The two lowest ³Pᵉ levels of He, with all forces screened at κ = 0.08

Two electrons move in continuous space around a fixed nucleus of charge 2. In atomic units,
H = p₁²/2 + p₂²/2 − 2exp(−0.08r₁)/r₁ − 2exp(−0.08r₂)/r₂ + exp(−0.08r₁₂)/r₁₂.
The ³Pᵉ sector has L = 1, even parity and antisymmetry in the positions of 1 and 2. It has no s orbitals, so its continuum starts at E∞, the screened 2p energy of He⁺. Enclose its lowest levels E₁ ≤ E₂, relative to the binding energies Bₖ = E∞ − Eₖ, taking the bound on E₃ from a homotopy.

Bounds and the final ranges are rounded outwards (lower ends down, upper ends up), but Ritz values along the path to the nearest. Gaps, shortfalls and margins come from the printed numbers, unless stated otherwise.

The start. Dropping exp(−0.08r₁₂)/r₁₂ leaves H(0), two electrons in −2exp(−0.08r)/r. Counting nodes in interval arithmetic gives −0.35491749434 ≤ E∞ ≤ −0.35491749427. Every other orbital with l ≥ 1 lies above −0.097, and twice that exceeds E∞, so below E∞ one electron stays in 2p. Screening raises a level by between 0 and 0.16:
orbital | Coulomb | screened ≥ | Coulomb + 0.16
2p | −0.50000 | −0.35492 | −0.34000
3p | −0.22222 | −0.09653 | −0.06222
4p | −0.12500 | −0.02223 | 0.03500
5p | −0.08000 | −0.00155 | 0.08000
There is no 6p level below −0.0005.
Adding E∞, the lowest ³Pᵉ levels of H(0) are at least −0.70984 (2p²), −0.45145 (2p3p), −0.37715 (2p4p), −0.35647 (2p5p) and −0.35542 (all the rest).

The homotopy. H(t) = H(0) + t exp(−0.08r₁₂)/r₁₂ increases with t, so a lower bound on a level holds for all later t. Each step picks a t at which level j is still under the known bound ρ on level j + 1, and bounds level j by Temple's inequality, Eⱼ ≥ ⟨H⟩ − σ²/(ρ − ⟨H⟩), for a function of 87 terms with variance σ². It starts from H(0)'s level 5, and rounds each bound down:
t | known | ⟨H(t)⟩ | σ² | new
0.1 | E₅ ≥ −0.35542 | −0.355674 | 9.08e-8 | E₄ ≥ −0.35604
0.745 | E₄ ≥ −0.35604 | −0.356545 | 2.70e-7 | E₃ ≥ −0.35708
So the index falls from 5 to 3.

The lowest Ritz values along the path, in the homotopy's space of 87 terms, with – for those above E∞:
t | E₁ | E₂ | E₃ | E₄
0 | −0.70983 | −0.45144 | −0.37714 | −0.35646
0.25 | −0.64883 | −0.42377 | −0.36771 | −0.35496
0.5 | −0.59250 | −0.40067 | −0.36080 | –
0.75 | −0.54075 | −0.38226 | −0.35649 | –
1 | −0.49352 | −0.36856 | – | –

Temple and Lehmann. Take the bound on E₃ as ρ = −0.35708. No level lies between E₂ and ρ, so (H − E₂)(H + 0.35708) ≥ 0. Any ψ with ⟨H⟩ < −0.35708 and variance σ² then gives E₂ ≥ ⟨H⟩ − σ²/(−0.35708 − ⟨H⟩). Temple's bound uses the second Rayleigh–Ritz function, and Lehmann's the function that maximizes the right-hand side, among
ψ = AP(Ω) exp(−r₁ − 0.43r₂) + AP(Ω − 2) exp(−1.5r₁ − 1.5r₂) − (1 ↔ 2),
where wⱼ = xⱼ + iyⱼ, A = w₁z₂ − z₁w₂, and each P(n) is any polynomial of degree n in r₁, r₂, r₁₂ (absent for n < 0). The table gives the Ritz upper bound, that function's variance, the two lower bounds, and the gap from Lehmann to Ritz.
Ω | terms | Ritz | σ² | Temple | Lehmann | gap/B₂ | seconds
1 | 4 | −0.363 | 0.00227 | −0.75 | −0.50 | 10 | 0.08
2 | 11 | −0.3675 | 3.56e-4 | −0.402 | −0.390 | 1.6 | 0.2
3 | 23 | −0.3683 | 1.04e-4 | −0.3776 | −0.3711 | 0.21 | 0.4
4 | 42 | −0.36853 | 1.22e-5 | −0.3696 | −0.36881 | 0.021 | 0.8
5 | 69 | −0.368553 | 2.81e-6 | −0.36880 | −0.368579 | 0.0019 | 2
6 | 106 | −0.3685558 | 3.52e-7 | −0.368587 | −0.3685580 | 1.6e-4 | 3
7 | 154 | −0.36855625 | 6.41e-8 | −0.3685619 | −0.36855659 | 2.5e-5 | 7
Interval arithmetic certifies −0.36855659 ≤ E₂ ≤ −0.36855625, and the upper bound gives the scale B₂ ≈ 0.01364.

A certificate of 9 terms:
ψ = (1 − 0.2r₂ + 0.13r₁₂ − 0.0076r₁² − 0.036r₂r₁₂ + 0.0015r₂²r₁₂ − 0.00014r₂⁴) A exp(−r₁ − 0.43r₂) + (1 + 0.58r₂r₁₂) A exp(−1.5r₁ − 1.5r₂) − (1 ↔ 2)
has ⟨H⟩ ≈ −0.36835 and σ² ≈ 6.71e-5. Subtracting 6.71e-5/0.01127 gives E₂ ≥ −0.3744, which is 0.43 B₂ short of the upper bound. Refitting without each term in turn, with unrounded coefficients, multiplies the shortfall by 6.2, 3.8, 2.5, 2.0, 2.0, 1.3, 4.0, 2.2, 2.3.

Where the slack in E₂ is. By quadrature, each range of the larger distance holds these shares of the Ritz function's probability and variance:
max(r₁, r₂) | probability at Ω = 6 | σ² at Ω = 2 | σ² at Ω = 6
below 1 | < 0.1% | 16.4% | 54.1%
1 to 4 | 5.1% | 48.7% | 22.7%
4 to 10 | 25.6% | 21.3% | 9.3%
10 to 30 | 69.0% | 13.6% | 11.5%
above 30 | 0.3% | < 0.1% | 2.4%

Level 1. The lower bound on E₂, rounded down, now serves as ρ = −0.369, with
ψ = AP(Ω) exp(−r₁ − r₂) + AP(Ω − 2) exp(−2.2r₁ − 2.2r₂) − (1 ↔ 2).
Ω | terms | Ritz | σ² | Temple | Lehmann | gap/B₁ | seconds
0 | 1 | −0.45 | 0.0265 | −0.78 | −0.78 | 2.4 | 0.04
1 | 3 | −0.4878 | 0.00432 | −0.525 | −0.507 | 0.14 | 0.1
2 | 8 | −0.49299 | 6.17e-4 | −0.4980 | −0.4944 | 0.010 | 0.3
3 | 16 | −0.49345 | 9.99e-5 | −0.49426 | −0.49363 | 0.0013 | 0.5
5 | 47 | −0.4935200 | 1.63e-6 | −0.493534 | −0.4935223 | 1.7e-5 | 1
7 | 104 | −0.4935205897 | 1.13e-8 | −0.493520681 | −0.493520603 | 9.6e-8 | 4
At Ω = 2, by the unrounded values, Lehmann gives up about 6.2e-4 in ⟨H⟩ to cut σ² from 6.17e-4 to 2.40e-4. So −0.493520603 ≤ E₁ ≤ −0.4935205897, and the upper bound gives the scale B₁ ≈ 0.1386.

A certificate of 8 terms:
ψ = (1 + 0.24r₂ + 0.25r₁₂ − 0.066r₁r₂ − 0.0074r₁₂² + 0.026r₂³ + 0.015r₁r₂r₁₂ − 0.0019r₁r₂³) A exp(−r₁ − r₂) − (1 ↔ 2)
has ⟨H⟩ ≈ −0.493389 and σ² ≈ 5.31e-5. Subtracting 5.31e-5/0.124389 gives E₁ ≥ −0.49382, which is 0.0022 B₁ short of the upper bound. Refitted without each term in turn, the shortfall grows by factors of 47, 3.7, 32, 4.1, 1.6, 22, 8.4, 2.2.

Uncertified moments of three trial functions for E₁, where a cusp is the mean logarithmic slope of ψ/A at contact:
function | Ritz, Ω = 2 | Lehmann, Ω = 2 | Ritz, Ω = 7
⟨r₁⟩ = ⟨r₂⟩ | 3.109 | 3.022 | 3.156
⟨r₁₂⟩ | 4.694 | 4.547 | 4.777
⟨1/r₁₂⟩ | 0.2493 | 0.2566 | 0.2466
cusp in r₁ (Kato's value: −1) | −1.022 | −1.012 | −0.9989
cusp in r₁₂ (Kato's value: 0.25) | 0.185 | 0.225 | 0.250

What the starting level buys:
start at t = 0 | steps in t | E₃ ≥ | margin over E₂'s upper bound, in B₂
E₃ ≥ −0.37715 | none | −0.37715 | too low
E₄ ≥ −0.35647 | 0.71 | −0.35757 | 0.81
E₅ ≥ −0.35542 | 0.1, 0.745 | −0.35708 | 0.84

What follows. One unit of energy is about 27.211 eV, and the approximate values come from the lower ends. The last 2 columns show how far each lower bound falls short of the best upper one, divided by that level's scale.
k | Bₖ | ≈ Bₖ in eV | H(0) | Lehmann
1 | 0.1386030953 to 0.1386031088 | 3.77 | 1.6 | 9.6e-8
2 | 0.01363875 to 0.01363910 | 0.371 | 6.1 | 2.5e-5
Any third ³Pᵉ level is bound by at most 0.0022.